Stretching zero-point energy of tetrachlorostannane

Consider the 4 bonds of tetrachlorostannane (SMILES [Cl][Sn]([Cl])([Cl])[Cl]), leaving out all other motion: 1, 2, 3 and 4 are Sn–Cl (2.339 Å, a = 1.41 Å⁻¹). With Δrᵢ a bond's extension and aᵢ its Morse parameter, let xᵢ = aᵢΔrᵢ ∈ ℝ, pᵢ = −i∂/∂xᵢ and yᵢ = 1 − exp(−xᵢ). Wilson's kinetic matrix and B3LYP/def2-SVP force constants, rounded and without couplings under 0.4%, give symmetric matrices g and f. In cm⁻¹, H = p·gp + y·fy, with

p·gp = 1.24(p₁² + p₂² + p₃² + p₄²) − 0.19(p₁p₂ + p₁p₃ + p₁p₄ + p₂p₃ + p₂p₄ + p₃p₄),
y·fy = 29800(y₁² + y₂² + y₃² + y₄²) + 890(y₁y₂ + y₁y₃ + y₁y₄ + y₂y₃ + y₂y₄ + y₃y₄).

Bound its lowest eigenvalue E. All claims are about this model, not about experiment.

Bounds, including any figure marked "at least" or "at most", are rounded outwards (lower ones down, upper ones up); within lower bounds, ε and d·η/2 are rounded up, and the bonds' energies down, while the full N is shrunk slightly. The percentages below come from the printed numbers.

Uncoupled, each bond would be a Morse oscillator with energy √(gᵢᵢfᵢᵢ) − gᵢᵢ/4, in all 4·191.919 = 767.676. Since |2gᵢⱼpᵢpⱼ| ≤ ε(gᵢᵢpᵢ² + gⱼⱼpⱼ²) for ε = |gᵢⱼ|/√(gᵢᵢgⱼⱼ), and likewise for f, paying for the cross terms leaves the shares (0.769, 0.769, 0.769, 0.769) of the gᵢᵢ and (0.955, 0.955, 0.955, 0.955) of the fᵢᵢ. So E ≥ 4·164.49 = 657.96, and with one quantum in bond 1 the next level is at least 985.52.

Completing a square with any vector field F(x) gives p·gp ≥ div F − F·g⁻¹F. Take F = N(y − η) for a matrix N with diagonal d, so that div F = Σdᵢ(1 − yᵢ), and put η = f⁻¹d/2. What remains is a quadratic form, and

E ≥ tr N − d·η/2 whenever f − Nᵀg⁻¹N ⪰ 0.

For N = diag(172.4, 172.4, 172.4, 172.4) that matrix has the pivots 5320, 4730, 3560, 50.7, and E ≥ 689.6 − 0.96. The choice N = √(gf) makes the matrix vanish. Its trace is half the sum of the harmonic frequencies 344.9, 395.9, 395.9, 395.9, which before their rounding is at least 766.3210. It has d = (191.58, 191.58, 191.58, 191.58) and η = (0.00308, 0.00308, 0.00308, 0.00308), whose unrounded values give d·η/2 ≤ 1.1789. A rounded version that passes the test exactly is N = [191.57, −6.38, −6.38, −6.38; −6.38, 191.57, −6.38, −6.38; −6.38, −6.38, 191.57, −6.38; −6.38, −6.38, −6.38, 191.57], which gives 765.101.

From above, take the product of exp(−bᵢ(1 − mᵢ)xᵢ + bᵢyᵢ), with b = (155, 155, 155, 155) and means ⟨y⟩ = m = (0.00309, 0.00309, 0.00309, 0.00309). Its energy is 383.21 (kinetic) + 383.33 (variances) + 1.19 (m·fm). Ritz's method multiplies it by polynomials in y. Each distance below is to the best opposite bound, 765.145132 or 765.145184, relative to the anharmonic correction 1.1789.

method | bound | distance | time
N diagonal | ≥ 688.64 | 6490% | 20 ms
N full (16 entries) | ≥ 765.1421 | 0.26% | 3 ms
degree 0 (1 function) | ≤ 767.8 | 225% | 30 ms
degree 2 (15 functions) | ≤ 765.173 | 2.4% | 30 ms
degree 4 (70 functions) | ≤ 765.14552 | 0.033% | 30 ms
degree 6 (210 functions) | ≤ 765.145184 | 0.0044% | 70 ms

Temple's inequality, with the variance 0.01137 at degree 6 and the next level's bound 985.52, gives E ≥ 765.145132. That beats the full N. So 765.145132 ≤ E ≤ 765.145184 for tetrachlorostannane, and the uncoupled value is too high by at least 2.5.

Relative to the diagonal, bonds 1 and 2 are coupled by −0.077 in g and 0.015 in f, and their y's have correlation −0.047 in the Ritz state. Ignoring it in every pair costs at most 77 from below (N diagonal) and at most 2.7 from above (a product).

Gaps and ratios use the printed bounds unless stated. Intermediate decimals and uncertified values are each rounded from full precision. The final lower bound is from Temple's inequality. The rounded N that is printed proves less.